Two-sided Dirac bounds for a quark with scalar confinement

In the continuum in two dimensions (ħ = c = 1, unit mass), the radial Dirac equations are G′ + κG/r = (1 + S + E − V)F and F′ − κF/r = (1 + S − E + V)G, with V = −0.8/√(r² + 1) and S = 0.4√r. Bound the lowest level above −1 for κ = −1/2, κ = −3/2 and κ = 1/2. Errors are relative to E.

Bounds are rounded outwards (lower ones down, upper ones up). Errors come from the printed numbers.

Eliminating F shows that Q = ∫[(G′ + κG/r)²/(1 + S + E − V) + (1 + S − E + V)G²] dr vanishes on an eigenfunction. Its denominator is positive for E > −1, as V ≤ S. Completing the square with any guess y(r) for −F/G gives Q ≥ ∫(1 + y²)(L − E)G² dr, where L = V + ((1 + S)(1 − y²) + y′ − 2κy/r)/(1 + y²). So E ≥ inf L. Since Q falls as E rises, any G with Q < 0 at a trial energy puts a level below it (Talman's minimax). Averages are taken in G². From a simple start, and with coefficients from convex optimization, each step adds the term that does best and can be rounded and proved in interval arithmetic, with near ties going to the shorter formula. A few of the others, picked by rank, are compared with it, using unrounded and uncertified optima. The tables give L at a few radii, the lower bound's error, and the time to round and prove it. Errors are measured from the middle of a validated node count's interval.

Take κ = −1/2.
1. With y = 0.3, L = V + (0.91(1 + S) + 0.3/r)/1.09 ≥ 0.85, tightest at r ≈ 0.74.
2. Adding e^(−r) removes 93% of the error. That gain would be 95% as large with r/√(4 + r²) and 48% with r/√(0.25 + r²). With y = 0.41 − 0.409e^(−r), y′ + y/r = 0.41/r + 0.409(r − 1)e^(−r)/r and L ≥ 1.041, tightest at r ≈ 1.1.
3. Adding r/(5 + r) removes 92% of the error. That gain would be 99.8% as large with e^(−0.2r) and 54% with 1/(0.5 + r). With y = 0.314 − 0.313e^(−r) + 0.3634r/(5 + r), y′ + y/r = 0.314/r + 0.313(r − 1)e^(−r)/r + 0.3634(10 + r)/(5 + r)² and L ≥ 1.0551, tightest at r ≈ 0.69 and 2.0.
4. Adding r/(0.25 + r²) removes 35% of the error. That gain would be 96% as large with r/√(1 + r²) and 30% with 1/(0.1 + r). With y = 0.325 − 0.323e^(−r) + 0.328r/(5 + r) − 0.0023r/(0.25 + r²), y′ + y/r = 0.325/r + 0.323(r − 1)e^(−r)/r + 0.328(10 + r)/(5 + r)² − 0.0184/(1 + 4r²)² and L ≥ 1.05555, tightest at r ≈ 0.63 and 1.7.
A node count gives 1.056374 < E < 1.056375.
step | L(0.1) | L(0.48) | L(1) | L(1.8) | L(3) | error | time
1 | 2.90 | 0.92 | 0.88 | 1.05 | 1.25 | 20% | 10 ms
2 | 1.095 | 1.061 | 1.042 | 1.056 | 1.124 | 1.5% | 0.1 s
3 | 1.0584 | 1.0564 | 1.0560 | 1.0553 | 1.0606 | 0.12% | 0.2 s
4 | 1.05609 | 1.05579 | 1.05609 | 1.05561 | 1.06565 | 0.078% | 0.3 s
G = √r e^(−0.81r) has ⟨V + S⟩ ≈ −0.12549 and ⟨0.81²/(2.09 + S − V)⟩ ≈ 0.21506, whose sum is below 0.09, so E ≤ 1.09 (3.2%). G = √r e^(−1.42√(r² + 2.25)) has ⟨V + S⟩ ≈ −0.1616885 and ⟨(1.42r/√(2.25 + r²))²/(2.05653 + S − V)⟩ ≈ 0.2182148, whose sum is below 0.05653, so E ≤ 1.05653 (0.015%). The Schrödinger equation gives about 1.1476, rest mass included, which these bounds exclude even without the node count.

Take κ = −3/2.
1. With y = 0.3, L = V + (0.91(1 + S) + 0.9/r)/1.09 ≥ 1.349, tightest at r ≈ 1.6.
2. Adding r e^(−0.2r) removes 91% of the error. That gain would be 95% as large with r/(25 + r²). With y = 0.08 + 0.1606r e^(−0.2r), y′ + 3y/r = 0.24/r + 0.03212(20 − r)e^(−0.2r) and L ≥ 1.4202, tightest at r ≈ 1.2 and 3.0.
3. Adding r/√(1 + r²) removes 68% of the error. That gain would be 91% as large with r/(1 + r). With y = 0.005 + 0.13r e^(−0.2r) + 0.123r/√(1 + r²), y′ + 3y/r = 0.015/r + 0.026(20 − r)e^(−0.2r) + 0.123(4 + 3r²)/(1 + r²)^(3/2) and L ≥ 1.4247, tightest at r ≈ 0.98 and 2.3.
A node count gives 1.426844 < E < 1.426845.
step | L(0.5) | L(1.2) | L(1.9) | L(2.9) | L(4) | error | time
1 | 2.007 | 1.377 | 1.357 | 1.427 | 1.515 | 5.5% | 10 ms
2 | 1.532 | 1.4202 | 1.4237 | 1.4202 | 1.4314 | 0.47% | 0.1 s
3 | 1.4258 | 1.4249 | 1.4250 | 1.4269 | 1.4469 | 0.15% | 0.2 s
G = r^(3/2) e^(−0.96r) has ⟨V + S⟩ ≈ 0.16988 and ⟨0.96²/(2.442 + S − V)⟩ ≈ 0.27177, whose sum is below 0.442, so E ≤ 1.442 (1.1%). G = r^(3/2) e^(−1.41√(r² + 4)) has ⟨V + S⟩ ≈ 0.1562046 and ⟨(1.41r/√(4 + r²))²/(2.42707 + S − V)⟩ ≈ 0.2708605, whose sum is below 0.42707, so E ≤ 1.42707 (0.016%).

Take κ = 1/2.
1. With y = −0.63/r + 0.3, y′ − y/r = 1.26/r² − 0.3/r and L ≥ 1.356, tightest at r ≈ 0.0078 and 1.6.
2. Adding 1/(2 + r) removes 99% of the error. That gain would be 99% as large with e^(−0.5r). With y = −0.597/r + 0.555 − 1.0395/(2 + r), y′ − y/r = 1.194/r² − 0.555/r + 2.079(1 + r)/(r(2 + r)²) and L ≥ 1.42372, tightest at r ≈ 0.49, 1.1 and 2.3.
3. Adding r e^(−0.5r) removes 29% of the error. That gain would be 98% as large with e^(−0.2r). With y = −0.6/r + 0.562 − 1.0363/(2 + r) − 0.0081r e^(−0.5r), y′ − y/r = 1.2/r² − 0.562/r + 2.0726(1 + r)/(r(2 + r)²) + 0.00405r e^(−0.5r) and L ≥ 1.42389, tightest at r ≈ 1.2 and 2.8.
A node count gives 1.424301 < E < 1.424302.
step | L(0.3) | L(1) | L(1.8) | L(2.8) | L(4) | error | time
1 | 1.656 | 1.425 | 1.362 | 1.435 | 1.538 | 4.8% | 90 ms
2 | 1.42601 | 1.42374 | 1.42384 | 1.42408 | 1.42900 | 0.041% | 0.2 s
3 | 1.42414 | 1.42412 | 1.42416 | 1.42391 | 1.42593 | 0.029% | 0.3 s
G = r^(3/2) e^(−0.96r) has ⟨V + S⟩ ≈ 0.16988 and ⟨(2/r − 0.96)²/(2.44 + S − V)⟩ ≈ 0.26977, whose sum is below 0.44, so E ≤ 1.44 (1.1%). G = r^(3/2) e^(−1.42√(r² + 4)) has ⟨V + S⟩ ≈ 0.1535848 and ⟨(2/r − 1.42r/√(4 + r²))²/(2.4245 + S − V)⟩ ≈ 0.2709102, whose sum is below 0.4245, so E ≤ 1.4245 (0.014%).

Without the node counts, the best bounds above put E(−3/2) − E(−1/2) between 0.3681 and 0.3716, and E(1/2) − E(−3/2) between −0.0032 and −0.0002, which fixes the sign of this spin–orbit splitting.